A ring of 23 squares around 1/4 of a flux quantum

· · · · A · · ·
· B C D E F G H
· I ○ ○ ○ J K ·
L M ○ N O P Q ·
R S T U V · · ·
· W · · · · · ·

A flux f = 1/4 threads the hole ○, and the lettered unit squares are field-free, with Neumann walls. Bound the lowest eigenvalue λ₁ of the continuum magnetic Laplacian.

Bounds, including those on the difference between two levels, are rounded outwards (lower ones down, upper ones up). Gaps and that difference come from the printed bounds.

For an upper bound, let ψ have constant modulus, and let its phase change only across the strips from the hole to the outside: C, D, I and T of length 1; AE, JK, LM, NU and OV of length 2; NOPQ of length 4. They cross at right angles in N and O, and add like resistors, to Σ1/length = 27/4, so λ₁ ≤ (π/2)²/(23×27/4) ≤ 0.0159.

From below, split ψ into its means on the squares and a remainder, which costs at least π². That gives 1/λ₁ ≤ 1/a + 1/π², where a is the lowest level of the squares' graph Laplacian, with the phase π/2 on ST. Less 0.00877, that matrix has these Gaussian pivots:

square | neighbours | diagonal | pivot
A | E | 0.99123 | 0.991
B | C I | 1.99123 | 1.991
C | B D | 1.99123 | 1.489
D | C E | 1.99123 | 1.320
E | A D F | 2.99123 | 1.225
F | E G J | 2.99123 | 2.175
G | F H K | 2.99123 | 2.531
H | G | 0.99123 | 0.596
I | B M | 1.99123 | 1.154
J | F K P | 2.99123 | 2.379
K | G J Q | 2.99123 | 1.611
L | M R | 1.99123 | 1.991
M | I L S | 2.99123 | 1.609
N | O U | 1.99123 | 1.991
O | N P V | 2.99123 | 2.489
P | J O Q | 2.99123 | 1.977
Q | K P | 1.99123 | 0.452
R | L S | 1.99123 | 1.328
S | M R T W | 3.99123 | 2.043
T | S U | 1.99123 | 1.502
U | N T V | 2.99123 | 1.658
V | O U | 1.99123 | 0.271
W | S | 0.99123 | 1.8×10⁻⁵

All 23 are positive, so a > 0.00877 and λ₁ ≥ 0.00876. On Crouzeix–Raviart triangles of diameter h:

h | edges | Liu's bound | linear Ritz | gap/Ritz | time
1 | 157 | 0.0095 | 0.0119 | 20% | 20 ms
1/2 | 590 | 0.01014 | 0.01110 | 8.6% | 50 ms
1/4 | 2284 | 0.01040 | 0.01079 | 3.6% | 80 ms
1/8 | 8984 | 0.01051 | 0.01067 | 1.5% | 0.4 s

Given Liu's bound on a higher level, Lehmann–Goerisch with quartic elements encloses two.

f | graph bound | given | λ₁ | λ₂ | strips' bound
1/12 | 0.000984 | λ₃ ≥ 0.232 | 0.001192 to 0.001193 | 0.1220 to 0.1221 | π²/5589 ≤ 0.00177
1/6 | 0.00391 | λ₃ ≥ 0.25 | 0.004748 to 0.004749 | 0.1085 to 0.1086 | 4π²/5589 ≤ 0.00707
1/4 | 0.00876 | λ₃ ≥ 0.273 | 0.01059 to 0.01060 | 0.09214 to 0.09215 | π²/621 ≤ 0.0159
1/3 | 0.0152 | λ₃ ≥ 0.298 | 0.01853 to 0.01854 | 0.07556 to 0.07558 | 16π²/5589 ≤ 0.0283
5/12 | 0.0232 | λ₃ ≥ 0.325 | 0.02793 to 0.02794 | 0.06067 to 0.06068 | 25π²/5589 ≤ 0.0442
1/2 | 0.0290 | λ₃ ≥ 0.344 | 0.03435 to 0.03436 | 0.05236 to 0.05238 | 4π²/621 ≤ 0.0636

At f = 1/2 they avoid crossing by 0.0180 to 0.0181, and the lower quartic state has these probabilities, in percent and uncertified:

   ·    ·    ·    ·  3.8    ·    ·    ·
   · <0.1  0.3  1.7  3.8  5.7  6.9  7.4
   ·  0.5    ○    ○    ○  6.6  7.1    ·
 2.0  1.8    ○  6.3  6.7  7.0  7.3    ·
 2.5  2.9  4.2  5.8  6.5    ·    ·    ·
   ·  3.2    ·    ·    ·    ·    ·    ·